22 free fermions in a polyomino of 14 squares

· A B · ·
C D E F ·
G H I J K
· L M N ·

A to N are unit squares. Spinless fermions fill the lowest 22 levels λₙ of the continuum −∇² in their union, which has hard walls. Bound each level and the total energy. Which level is sin πx sin πy?

Bounds are rounded outwards (lower ones down, upper ones up). Gaps and percentages come from the printed bounds.

With area 14, the Li–Yau bound on the sum is 2π×22²/14 ≥ 217.2. Cutting the region into rectangles, and freeing each side that isn't entirely wall, lowers every level. A rectangle's levels are π² times the sum of (half-waves/length)² along x and y:

piece | size | hard on | levels/π²
AB | 2×1 | left, right, top | (1/2)² + (1/2)² = 1/2; 1 + (1/2)² = 5/4; too high: (1/2)² + (3/2)² = 5/2
CG | 1×2 | left, bottom, top | (1/2)² + (1/2)² = 1/2; (1/2)² + 1 = 5/4; too high: (1/2)² + (3/2)² = 5/2
DEFHIJLMN | 3×3 | bottom | 0 + (1/6)² = 1/36; (1/3)² + (1/6)² = 5/36; 0 + (1/2)² = 1/4; (1/3)² + (1/2)² = 13/36; (2/3)² + (1/6)² = 17/36; 0 + (5/6)² = 25/36; (2/3)² + (1/2)² = 25/36; (1/3)² + (5/6)² = 29/36; 1 + (1/6)² = 37/36; (2/3)² + (5/6)² = 41/36; 1 + (1/2)² = 5/4; 0 + (7/6)² = 49/36; (1/3)² + (7/6)² = 53/36; 1 + (5/6)² = 61/36; (2/3)² + (7/6)² = 65/36; (4/3)² + (1/6)² = 65/36; (4/3)² + (1/2)² = 73/36; too high: 0 + (3/2)² = 9/4
K | 1×1 | right, bottom, top | (1/2)² + 1 = 5/4; too high: (3/2)² + 1 = 13/4

Hard partitions raise every level:

piece | size | levels/π²
AB | 2×1 | (1/2)² + 1 = 5/4; 1 + 1 = 2; too high: (3/2)² + 1 = 13/4
CG | 1×2 | 1 + (1/2)² = 5/4; 1 + 1 = 2; too high: 1 + (3/2)² = 13/4
DEFHIJLMN | 3×3 | (1/3)² + (1/3)² = 2/9; (1/3)² + (2/3)² = 5/9; (2/3)² + (1/3)² = 5/9; (2/3)² + (2/3)² = 8/9; (1/3)² + 1 = 10/9; 1 + (1/3)² = 10/9; (2/3)² + 1 = 13/9; 1 + (2/3)² = 13/9; (1/3)² + (4/3)² = 17/9; (4/3)² + (1/3)² = 17/9; 1 + 1 = 2; (2/3)² + (4/3)² = 20/9; (4/3)² + (2/3)² = 20/9; 1 + (4/3)² = 25/9; (4/3)² + 1 = 25/9; (1/3)² + (5/3)² = 26/9; (5/3)² + (1/3)² = 26/9; too high: (2/3)² + (5/3)² = 29/9
K | 1×1 | 1 + 1 = 2; too high: 1 + 2² = 5

Crouzeix–Raviart levels μₙ on triangles of diameter at most h give 1/λₙ ≤ 1/μₙ + (0.1893h)² (Liu). This proves λ₂₇ ≥ 30.8, which lets the Lehmann–Goerisch method turn 26 piecewise polynomial Ritz functions into lower bounds. Level by level, there are four lower bounds and two upper ones:

n | ≥ cut | ≥ enclosing 5×4 box | ≥ Liu | ≥ Lehmann | ≤ Ritz | ≤ partitioned
1 | 0.27 | 1.01 | 1.60 | 1.61470 | 1.61471 | 2.20
2 | 1.37 | 2.19 | 3.52 | 3.54361 | 3.54362 | 5.49
3 | 2.46 | 2.86 | 4.39 | 4.41628 | 4.41630 | 5.49
4 | 3.56 | 4.04 | 6.20 | 6.23374 | 6.23376 | 8.78
5 | 4.66 | 4.16 | 6.65 | 6.68676 | 6.68678 | 10.97
6 | 4.93 | 5.94 | 8.72 | 8.77366 | 8.77368 | 10.97
7 | 4.93 | 6.02 | 9.70 | 9.77944 | 9.77947 | 12.34
8 | 6.85 | 6.93 | 10.67 | 10.75655 | 10.75658 | 12.34
9 | 6.85 | 7.13 | 11.05 | 11.11037 | 11.11039 | 14.26
10 | 7.95 | 8.78 | 12.91 | 13.00286 | 13.00289 | 14.26
11 | 10.14 | 9.10 | 14.24 | 14.34439 | 14.34443 | 18.65
12 | 11.24 | 10.26 | 14.82 | 14.91849 | 14.91851 | 18.65
13 | 12.33 | 10.48 | 15.34 | 15.43923 | 15.43925 | 19.74
14 | 12.33 | 11.44 | 16.86 | 17.01822 | 17.01825 | 19.74
15 | 12.33 | 11.86 | 17.35 | 17.49503 | 17.49506 | 19.74
16 | 12.33 | 12.33 | 19.60 | 19.73920 | 19.73921 | 19.74
17 | 13.43 | 13.42 | 19.76 | 19.97048 | 19.97057 | 21.94
18 | 14.53 | 14.82 | 20.68 | 20.87176 | 20.87180 | 21.94
19 | 16.72 | 15.42 | 22.62 | 22.88025 | 22.88040 | 27.42
20 | 17.82 | 15.81 | 23.34 | 23.61213 | 23.61225 | 27.42
21 | 17.82 | 16.18 | 23.87 | 24.16790 | 24.16807 | 28.52
22 | 20.01 | 16.67 | 24.41 | 24.68652 | 24.68680 | 28.52

Below, bracketing sums the cut and partitioned columns, and the finer Liu row and the last row sum theirs. The other rows are separate runs. Rows with a polynomial degree use Lehmann–Goerisch and Ritz, on meshes that are plain or graded towards the re-entrant corners. Liu's totals are compared with the last upper bound.

method | size | total ≥ | total ≤ | gap/upper | time
bracketing | 4 and 4 pieces | 214 | 370 | 42% | –
Liu, h = 0.35 | 636 edges | 276.8 | – | 11% | 70 ms
Liu, h = 0.088 | 10608 edges | 308.3 | – | 0.89% | 1.6 s
degree 2 | 189 functions | no bound, as Ritz value 26 is 31.03 | 322.5 | – | 20 ms
degree 3 | 451 functions | 308.9 | 311.8 | 0.93% | 40 ms
degree 3, graded | 961 functions | 310.44 | 311.31 | 0.28% | 80 ms
degree 5, graded | 4211 functions | 311.0615 | 311.0628 | 0.00042% | 0.3 s

The function sin πx sin πy vanishes on every grid line, so 2π² = 19.739… is an exact level. Only the enclosure of λ₁₆ contains it, so it is that level, and simple. It has 14 nodal domains, where Courant's theorem allows 16.